From DQ towards DQG, one inequality at a time: the trimethine cyanine cation (C₃H₇N₂⁺), (8e, 7o)

The model geometry is planar C2v, with these bond lengths in Å: C1–N1, C3–N2 1.31; C1–C2, C2–C3 1.38; N1–H1, N2–H6 1.01; N1–H2, N2–H7 1.01; C1–H3, C3–H5 1.08; C2–H4 1.08. Angles: C3–C2–C1 122°, N1–C1–C2 124°, H3–C1–C2 119°, H1–N1–C1 121°, H2–N1–C1 122°. Dihedrals: C3–C2–C1–N1 180°, H1–N1–C1–C2 0°. H is the Coulomb Hamiltonian of 8 electrons in the 7 natural orbitals of a ¹A₁ CASSCF/cc-pVDZ solution, with 15 inner orbitals (8 a₁, 7 b₂) kept full. This finite model is defined by its integrals in double precision, and its lower bounds say nothing about the continuum.

Orbitals (C2v labels; main atomic weights):
1 (b₁): π(C–N, C–C); C1/C3 2p 47%, C2 2p 33%
2 (a₁): σ(C2–H4); H4 1s 43%, C2 2p 41%
3 (a₂): π(C–N); N 2p 71%, C1/C3 2p 29%
4 (b₁): nonbonding π; N 2p 68%, C2 2p 29%
5 (a₂): π*(C–N); C1/C3 2p 66%, N 2p 29%
6 (b₁): π*(C–C); C1/C3 2p 48%, C2 2p 34%
7 (a₁): σ*(C2–H4); H4 1s 53%, C2 2p 25%

The determinant Φ with occupations |2222000⟩ lies at −226.3876 hartree. E is H's lowest singlet eigenvalue, in millihartree (mEh) from there, and −E will be called the correlation energy. Starting from the DQ lower bound, how much does each short violated inequality of type G buy?

Energy bounds are rounded outwards (lower ones down, upper ones up). The gaps and percentages that follow come from the printed numbers.

⟨H⟩ is linear in the one- and two-electron density matrices (the moments), so its minimum under conditions that every state obeys is a lower bound, here certified in interval arithmetic. The minimizing moments are called the optimum. With annihilators a, occupations n = a†a and their total N, ⟨B†B⟩ ≥ 0 for any linear combination B of monomials aa (D), a†a† (Q) or a†a (G). The moments are spin-invariant, and obey the sum rules ⟨X(N − 8)⟩ = ⟨XS_z⟩ = 0 for X = 1 or a†a.

Full CI (142 ¹A₁ functions) gives a state Ψ with the leading weights |2222000⟩ 0.953, |2220200⟩ 0.010, |2022002⟩ 0.0072, |2211110⟩ 0.0060, |2202200⟩ 0.0056, |1212110⟩ 0.0045 and occupations 1.984, 1.982, 1.976, 1.963, 0.048, 0.029, 0.018. Ψ proves E ≤ −57.15 and is numerically exact, so a lower bound's gap to that is its own slack. DQ gives E ≥ −138.9, a gap of 143% of the correlation energy, and DQG gives E ≥ −63.00 (10%, in 0.08 s). Each step below finds a few monomials that expose a violation in the last optimum, imposes the condition on all their combinations (a small block of its matrix), and minimizes again. Progress is given as a share of the way from DQ to DQG. Moments are uncertified, and those of the DQ optimum include the occupations 1.970, 1.939, 1.939, 1.946, 0.083, 0.062, 0.061.

Step 1. The optimum violates G on orbitals 5 [π*(C–N)] and 6 [π*(C–C)]. Take B₁ = a†₆↓a₅↓ and B₂ = a†₅↑a₆↑.
rounded mean of | Ψ | DQ
B₁†B₁ = n₅↓(1−n₆↓) = n₅↓ − n₅↓n₆↓ | 0.023 | 0.010
B₂†B₂ = (1−n₅↑)n₆↑ = n₆↑ − n₅↑n₆↑ | 0.014 | 0.000
B₁†B₂ = a†₅↓a₆↓a†₅↑a₆↑ = a†₅↑a†₅↓a₆↓a₆↑ | 0.010 | 0.026
In the last column B₂ has a mean square of about zero, which by Cauchy–Schwarz leaves no room for such a cross term. For B = B₁ − B₂, ⟨B†B⟩ = 0.010 + 0.000 − 2×0.026 = −0.042, against 0.017 in Ψ. Then E ≥ −137.0, up by 1.9, and 2.5% of the way.

Step 2. The optimum violates G on orbitals 2 [σ(C2–H4)], 3 [π(C–N)], 5 [π*(C–N)] and 7 [σ*(C2–H4)]. Take B₁ = a†₇↓a₂↓, B₂ = a†₂↑a₇↑ and B₃ = a†₃↓a₅↓.
rounded mean of | Ψ | after step 1
B₁†B₁ = n₂↓(1−n₇↓) = n₂↓ − n₂↓n₇↓ | 0.991 | 0.969
B₂†B₂ = (1−n₂↑)n₇↑ = n₇↑ − n₂↑n₇↑ | 0.009 | 0.031
B₃†B₃ = (1−n₃↓)n₅↓ = n₅↓ − n₃↓n₅↓ | 0.009 | 0.026
B₁†B₂ = a†₂↓a₇↓a†₂↑a₇↑ = a†₂↑a†₂↓a₇↓a₇↑ | −0.086 | −0.181
B₁†B₃ = a†₂↓a₇↓a†₃↓a₅↓ = −a†₂↓a†₃↓a₇↓a₅↓ | 0.006 | 0.165
B₂†B₃ = a†₇↑a₂↑a†₃↓a₅↓ = −a†₃↓a†₇↑a₅↓a₂↑ | −0.002 | 0.000
For B = B₁ + 2B₂ − 2B₃, the last column gives ⟨B†B⟩ = 0.969 + 4×0.031 + 4×0.026 − 4×0.181 − 4×0.165 − 8×0.000 = −0.187, against 0.711 in Ψ. Then E ≥ −133.5, up by 3.5, and 7.1% of the way.

Step 3. The optimum violates G on orbitals 2 [σ(C2–H4)], 4 [nonbonding π], 6 [π*(C–C)] and 7 [σ*(C2–H4)]. Take B₁ = a†₇↑a₂↑, B₂ = a†₇↓a₂↓ and B₃ = a†₄↑a₆↑.
rounded mean of | Ψ | after step 2
B₁†B₁ = n₂↑(1−n₇↑) = n₂↑ − n₂↑n₇↑ | 0.991 | 0.969
B₂†B₂ = n₂↓(1−n₇↓) = n₂↓ − n₂↓n₇↓ | 0.991 | 0.969
B₃†B₃ = (1−n₄↑)n₆↑ = n₆↑ − n₄↑n₆↑ | 0.007 | 0.030
B₁†B₂ = a†₂↑a₇↑a†₇↓a₂↓ = −a†₂↑a†₇↓a₇↑a₂↓ | 0.001 | 0.000
B₁†B₃ = a†₂↑a₇↑a†₄↑a₆↑ = −a†₂↑a†₄↑a₇↑a₆↑ | 0.014 | 0.163
B₂†B₃ = a†₂↓a₇↓a†₄↑a₆↑ = −a†₂↓a†₄↑a₇↓a₆↑ | 0.024 | 0.162
For B = B₁ + B₂ − 5B₃, the last column gives ⟨B†B⟩ = 0.969 + 0.969 + 25×0.030 + 2×0.000 − 10×0.163 − 10×0.162 = −0.562, against 1.779 in Ψ. Then E ≥ −132.1, up by 1.4, and 9.0% of the way.

Step 4. The optimum violates G on orbitals 3 [π(C–N)], 4 [nonbonding π], 5 [π*(C–N)] and 6 [π*(C–C)]. Take B₁ = a†₅↑a₄↑, B₂ = a†₄↓a₅↓ and B₃ = a†₃↑a₆↑.
rounded mean of | Ψ | after step 3
B₁†B₁ = n₄↑(1−n₅↑) = n₄↑ − n₄↑n₅↑ | 0.969 | 0.947
B₂†B₂ = (1−n₄↓)n₅↓ = n₅↓ − n₄↓n₅↓ | 0.012 | 0.035
B₃†B₃ = (1−n₃↑)n₆↑ = n₆↑ − n₃↑n₆↑ | 0.004 | 0.020
B₁†B₂ = a†₄↑a₅↑a†₄↓a₅↓ = a†₄↑a†₄↓a₅↓a₅↑ | −0.100 | −0.154
B₁†B₃ = a†₄↑a₅↑a†₃↑a₆↑ = −a†₃↑a†₄↑a₆↑a₅↑ | 0.014 | 0.151
B₂†B₃ = a†₅↓a₄↓a†₃↑a₆↑ = −a†₃↑a†₅↓a₆↑a₄↓ | −0.002 | −0.001
For B = B₁ + 2B₂ − 3B₃, the last column gives ⟨B†B⟩ = 0.947 + 4×0.035 + 9×0.020 − 4×0.154 − 6×0.151 + 12×0.001 = −0.243, against 0.593 in Ψ. Then E ≥ −130.8, up by 1.3, and 11% of the way.

Step 5. The optimum violates G on orbital 6 [π*(C–C)]. For B = a†₆↑a₆↓, B†B = (1−n₆↑)n₆↓ = n₆↓ − n₆↑n₆↓ has the mean 0.007 in Ψ, but −0.008 in that optimum. Then E ≥ −130.5, up by 0.3, and 11% of the way.

Step 6. The optimum violates G on orbitals 4 [nonbonding π] and 6 [π*(C–C)]. Take B₁ = a†₄↑a₄↓ and B₂ = a†₆↑a₆↓.
rounded mean of | Ψ | after step 5
B₁†B₁ = (1−n₄↑)n₄↓ = n₄↓ − n₄↑n₄↓ | 0.005 | 0.002
B₂†B₂ = (1−n₆↑)n₆↓ = n₆↓ − n₆↑n₆↓ | 0.007 | 0.000
B₁†B₂ = a†₄↓a₄↑a†₆↑a₆↓ = a†₄↓a†₆↑a₆↓a₄↑ | −0.002 | −0.010
In the last column B₂ has a mean square of about zero, which by Cauchy–Schwarz leaves no room for such a cross term. For B = B₁ + B₂, ⟨B†B⟩ = 0.002 + 0.000 − 2×0.010 = −0.018, against 0.008 in Ψ. Then E ≥ −129.8, up by 0.7, and 12% of the way.

Step 7. The optimum violates G on orbitals 2 [σ(C2–H4)], 3 [π(C–N)], 4 [nonbonding π], 5 [π*(C–N)], 6 [π*(C–C)] and 7 [σ*(C2–H4)]. Take B₁ = a†₅↓a₃↓, B₂ = a†₄↓a₆↓ and B₃ = a†₂↑a₇↑.
rounded mean of | Ψ | after step 6
B₁†B₁ = n₃↓(1−n₅↓) = n₃↓ − n₃↓n₅↓ | 0.973 | 0.947
B₂†B₂ = (1−n₄↓)n₆↓ = n₆↓ − n₄↓n₆↓ | 0.007 | 0.034
B₃†B₃ = (1−n₂↑)n₇↑ = n₇↑ − n₂↑n₇↑ | 0.009 | 0.028
B₁†B₂ = a†₃↓a₅↓a†₄↓a₆↓ = a†₃↓a†₄↓a₆↓a₅↓ | −0.014 | −0.139
B₁†B₃ = a†₃↓a₅↓a†₂↑a₇↑ = −a†₂↑a†₃↓a₇↑a₅↓ | 0.006 | 0.141
B₂†B₃ = a†₆↓a₄↓a†₂↑a₇↑ = −a†₂↑a†₆↓a₇↑a₄↓ | −0.003 | 0.004
For B = B₁ + 3B₂ − 3B₃, the last column gives ⟨B†B⟩ = 0.947 + 9×0.034 + 9×0.028 − 6×0.139 − 6×0.141 − 18×0.004 = −0.247, against 1.051 in Ψ. Then E ≥ −129.3, up by 0.5, and 13% of the way.

Step 8. The optimum violates G on orbitals 1 [π(C–N, C–C)], 3 [π(C–N)], 5 [π*(C–N)] and 6 [π*(C–C)]. Take B₁ = a†₅↑a₃↑, B₂ = a†₃↓a₅↓ and B₃ = a†₁↑a₆↑.
rounded mean of | Ψ | after step 7
B₁†B₁ = n₃↑(1−n₅↑) = n₃↑ − n₃↑n₅↑ | 0.973 | 0.948
B₂†B₂ = (1−n₃↓)n₅↓ = n₅↓ − n₃↓n₅↓ | 0.009 | 0.034
B₃†B₃ = (1−n₁↑)n₆↑ = n₆↑ − n₁↑n₆↑ | 0.004 | 0.019
B₁†B₂ = a†₃↑a₅↑a†₃↓a₅↓ = a†₃↑a†₃↓a₅↓a₅↑ | −0.075 | −0.153
B₁†B₃ = a†₃↑a₅↑a†₁↑a₆↑ = −a†₁↑a†₃↑a₆↑a₅↑ | 0.008 | 0.126
B₂†B₃ = a†₅↓a₃↓a†₁↑a₆↑ = −a†₁↑a†₅↓a₆↑a₃↓ | −0.002 | 0.002
For B = B₁ + 3B₂ − 3B₃, the last column gives ⟨B†B⟩ = 0.948 + 9×0.034 + 9×0.019 − 6×0.153 − 6×0.126 − 18×0.002 = −0.285, against 0.628 in Ψ. Then E ≥ −128.8, up by 0.5, and 13% of the way.

Step 9. The optimum violates G on orbitals 2 [σ(C2–H4)], 4 [nonbonding π], 6 [π*(C–C)] and 7 [σ*(C2–H4)]. Take B₁ = a†₇↓a₂↓, B₂ = a†₆↓a₄↓ and B₃ = a†₂↑a₇↑.
rounded mean of | Ψ | after step 8
B₁†B₁ = n₂↓(1−n₇↓) = n₂↓ − n₂↓n₇↓ | 0.991 | 0.972
B₂†B₂ = n₄↓(1−n₆↓) = n₄↓ − n₄↓n₆↓ | 0.974 | 0.956
B₃†B₃ = (1−n₂↑)n₇↑ = n₇↑ − n₂↑n₇↑ | 0.009 | 0.028
B₁†B₂ = a†₂↓a₇↓a†₆↓a₄↓ = −a†₂↓a†₆↓a₇↓a₄↓ | −0.004 | 0.000
B₁†B₃ = a†₂↓a₇↓a†₂↑a₇↑ = a†₂↑a†₂↓a₇↓a₇↑ | −0.086 | −0.149
B₂†B₃ = a†₄↓a₆↓a†₂↑a₇↑ = −a†₂↑a†₄↓a₇↑a₆↓ | 0.024 | 0.135
For B = B₁ − B₂ + 6B₃, the last column gives ⟨B†B⟩ = 0.972 + 0.956 + 36×0.028 − 2×0.000 − 12×0.149 − 12×0.135 = −0.472, against 0.977 in Ψ. Then E ≥ −126.4, up by 2.4, and 16% of the way.

Step 10. The optimum violates G on orbitals 1 [π(C–N, C–C)], 2 [σ(C2–H4)], 3 [π(C–N)], 5 [π*(C–N)], 6 [π*(C–C)] and 7 [σ*(C2–H4)]. Take B₁ = a†₇↓a₂↓, B₂ = a†₃↑a₅↑ and B₃ = a†₁↑a₆↑.
rounded mean of | Ψ | after step 9
B₁†B₁ = n₂↓(1−n₇↓) = n₂↓ − n₂↓n₇↓ | 0.991 | 0.970
B₂†B₂ = (1−n₃↑)n₅↑ = n₅↑ − n₃↑n₅↑ | 0.009 | 0.034
B₃†B₃ = (1−n₁↑)n₆↑ = n₆↑ − n₁↑n₆↑ | 0.004 | 0.022
B₁†B₂ = a†₂↓a₇↓a†₃↑a₅↑ = −a†₂↓a†₃↑a₇↓a₅↑ | 0.006 | 0.143
B₁†B₃ = a†₂↓a₇↓a†₁↑a₆↑ = a†₁↑a†₂↓a₇↓a₆↑ | −0.018 | −0.129
B₂†B₃ = a†₅↑a₃↑a†₁↑a₆↑ = −a†₁↑a†₅↑a₆↑a₃↑ | 0.002 | 0.005
For B = B₁ − 3B₂ + 3B₃, the last column gives ⟨B†B⟩ = 0.970 + 9×0.034 + 9×0.022 − 6×0.143 − 6×0.129 − 18×0.005 = −0.248, against 0.928 in Ψ. Then E ≥ −125.4, up by 1.0, and 18% of the way.

Some later steps, taken in the same way:
step | type | the block's lowest eigenvalue | E ≥ | of the way | gap over −E
15 | G | −0.0039 | −124.6 | 19% | 118%
20 | G | −0.0054 | −123.8 | 20% | 117%
30 | G | −0.0048 | −122.2 | 22% | 114%
40 | G | −0.0024 | −121.4 | 23% | 112%

At step 10, withdrawing the block of step 1, 2, 3, 4, 5, 6, 7, 8, 9 or 10 would cost 1.9, 1.4, 0.1, 1.1, under 0.1, 0.1, 0.9, 0.7, 3.2 or 1.0 mEh. After step 40, the whole matrix still has an eigenvalue of −0.31 in G.